Anticommuting sets for a multi-spin Ising model in a transverse field on an infinite triangular tube

Each site has a spin ½ with Pauli matrices X, Y, Z, and a string is a product of these. H is the sum of h over all shifts of the site numbers by multiples of 3. Enclose the ground-state energy per cell, e₀, for
  (a) h = −Z₁Z₂Z₃ − Z₁Z₂Z₄Z₅ − Z₁Z₃Z₄Z₆ − Z₂Z₃Z₅Z₆ − X₁ − X₂ − X₃
  (b) h = Z₁Z₂Z₃ + 2Z₁Z₂Z₄Z₅ + Z₁Z₃Z₄Z₆ + Z₂Z₃Z₅Z₆ − 4X₁ − 2X₂ − 4X₃
  (c) h = −2Z₁Z₂Z₃ − 2Z₁Z₂Z₄Z₅ − 2Z₁Z₃Z₄Z₆ − 2Z₂Z₃Z₅Z₆ − X₁ − X₂ − X₃

Bounds are rounded outwards (lower ones down, upper ones up). Percentages come from the rounded numbers as printed.

(a) Giving each term its own lowest eigenvalue, e₀ ≥ −7. After averaging the state over shifts, a string and its shifts have the same mean. These terms anticommute:
  Z₁Z₂Z₃ with X₁, X₂, X₃
  Z₁Z₂Z₄Z₅ with X₁, X₂, X₄, X₅
  Z₁Z₃Z₄Z₆ with X₁, X₃, X₄, X₆
  Z₂Z₃Z₅Z₆ with X₂, X₃, X₅, X₆
A sum Σ aP of mutually anticommuting strings squares to Σ a², so it is at least −√(Σ a²). Splitting the terms into such groups,
  −X₁ − Z₁Z₂Z₃ ≥ −√(1 + 1) = −√2
  −X₂ − Z₁Z₂Z₄Z₅ ≥ −√(1 + 1) = −√2
  −X₃ − Z₁Z₃Z₄Z₆ ≥ −√(1 + 1) = −√2
  −Z₂Z₃Z₅Z₆ ≥ −1
and e₀ ≥ −1 − 3√2 ≥ −5.2427.

Putting a = ⟨P⟩ gives Σ⟨P⟩² ≤ 1 on any such set. These inequalities can be added with weights, even where the sets overlap. The weighted sets
  1 × {Z₁Z₂Z₃, X₁}
  2 × {Z₁Z₂Z₃, X₂}
  3 × {Z₁Z₂Z₄Z₅, X₁}
  3 × {Z₁Z₃Z₄Z₆, X₃}
  2 × {Z₂Z₃Z₅Z₆, X₂}
  1 × {Z₂Z₃Z₅Z₆, X₃}
add up to 3⟨Z₁Z₂Z₃⟩² + 3⟨Z₁Z₂Z₄Z₅⟩² + 3⟨Z₁Z₃Z₄Z₆⟩² + 3⟨Z₂Z₃Z₅Z₆⟩² + 4⟨X₁⟩² + 4⟨X₂⟩² + 4⟨X₃⟩² ≤ 12. By Cauchy–Schwarz, with each squared coupling divided by its coefficient in that sum,
  ⟨h⟩² ≤ 12·(1/3 + 1/3 + 1/3 + 1/3 + 1/4 + 1/4 + 1/4) = 25,
so e₀ ≥ −5.

For an upper bound, take these blocks side by side (unnormalized, with Z = 1 on ↑), repeated every three sites:
  7|↑⟩ + |↓⟩ on site 1, with ⟨X₁⟩ = 7/25, ⟨Z₁⟩ = 24/25
  7|↑↑⟩ + |↑↓⟩ + |↓↑⟩ on sites 2 and 3, with ⟨X₂⟩ = ⟨X₃⟩ = 14/51, ⟨Z₂⟩ = ⟨Z₃⟩ = 49/51, ⟨Z₂Z₃⟩ = 47/51
A term's mean is the product of its parts' means in the blocks. This gives ⟨h⟩ = −(24/25)·(47/51) − (24/25)·(49/51)·(24/25)·(49/51) − (24/25)·(49/51)·(24/25)·(49/51) − (47/51)·(47/51) − 7/25 − 14/51 − 14/51 ≤ −4.2644.

Hence −5 ≤ e₀ ≤ −4.2644, a gap of 17% of the trial energy's depth below the spectrum's mean (at 0). A ring of 12 sites gives −4.320 (uncertified).

(b) Term by term, e₀ ≥ −15. Grouping the terms,
  −4X₁ + 2Z₁Z₂Z₄Z₅ ≥ −√(16 + 4) = −2√5
  −2X₂ + Z₁Z₂Z₃ ≥ −√(4 + 1) = −√5
  −4X₃ + Z₁Z₃Z₄Z₆ ≥ −√(16 + 1) = −√17
  Z₂Z₃Z₅Z₆ ≥ −1
and e₀ ≥ −1 − 3√5 − √17 ≥ −11.8314.

The weighted sets
  1 × {Z₁Z₂Z₃, X₂}
  2 × {Z₁Z₂Z₄Z₅, X₁}
  1 × {Z₁Z₃Z₄Z₆, X₃}
  1 × {Z₂Z₃Z₅Z₆, X₃}
add up to ⟨Z₁Z₂Z₃⟩² + 2⟨Z₁Z₂Z₄Z₅⟩² + ⟨Z₁Z₃Z₄Z₆⟩² + ⟨Z₂Z₃Z₅Z₆⟩² + 2⟨X₁⟩² + ⟨X₂⟩² + 2⟨X₃⟩² ≤ 5. By Cauchy–Schwarz,
  ⟨h⟩² ≤ 5·(1 + 4/2 + 1 + 1 + 16/2 + 4 + 16/2) = 125,
so e₀ ≥ −5√5 ≥ −11.1804.

For an upper bound, take the state with X₁ = X₂ = X₃ = 1, repeated every three sites. Only products of the fixed strings have nonzero means, so ⟨Z₁Z₂Z₃⟩ = ⟨Z₁Z₂Z₄Z₅⟩ = ⟨Z₁Z₃Z₄Z₆⟩ = ⟨Z₂Z₃Z₅Z₆⟩ = 0. This gives ⟨h⟩ = −4 − 2 − 4 = −10.

Hence −11.1804 ≤ e₀ ≤ −10, a gap of 12% of the trial energy's depth below the spectrum's mean (at 0). A ring of 12 sites gives −10.282.

(c) Term by term, e₀ ≥ −11. Grouping the terms,
  −X₁ − 2Z₁Z₂Z₃ ≥ −√(1 + 4) = −√5
  −X₂ − 2Z₁Z₂Z₄Z₅ ≥ −√(1 + 4) = −√5
  −X₃ − 2Z₁Z₃Z₄Z₆ ≥ −√(1 + 4) = −√5
  −2Z₂Z₃Z₅Z₆ ≥ −2
and e₀ ≥ −2 − 3√5 ≥ −8.7083.

The weighted sets
  1 × {Z₁Z₂Z₃, X₁}
  2 × {Z₁Z₂Z₃, X₂}
  3 × {Z₁Z₂Z₄Z₅, X₁}
  3 × {Z₁Z₃Z₄Z₆, X₃}
  2 × {Z₂Z₃Z₅Z₆, X₂}
  1 × {Z₂Z₃Z₅Z₆, X₃}
add up to 3⟨Z₁Z₂Z₃⟩² + 3⟨Z₁Z₂Z₄Z₅⟩² + 3⟨Z₁Z₃Z₄Z₆⟩² + 3⟨Z₂Z₃Z₅Z₆⟩² + 4⟨X₁⟩² + 4⟨X₂⟩² + 4⟨X₃⟩² ≤ 12. By Cauchy–Schwarz,
  ⟨h⟩² ≤ 12·(4/3 + 4/3 + 4/3 + 4/3 + 1/4 + 1/4 + 1/4) = 73,
so e₀ ≥ −√73 ≥ −8.5441.

For an upper bound, take the state, repeated every three sites:
  |↓↑↓⟩ on sites 1, 2 and 3, with ⟨X₁⟩ = ⟨X₂⟩ = ⟨X₃⟩ = 0, ⟨Z₁Z₂⟩ = ⟨Z₂Z₃⟩ = −1, ⟨Z₁Z₃⟩ = ⟨Z₁Z₂Z₃⟩ = 1
This gives ⟨h⟩ = −2 − 2·(−1)·(−1) − 2 − 2·(−1)·(−1) = −8.

Hence −8.5441 ≤ e₀ ≤ −8, a gap of 6.8% of the trial energy's depth below the spectrum's mean (at 0). A ring of 12 sites gives −8.152.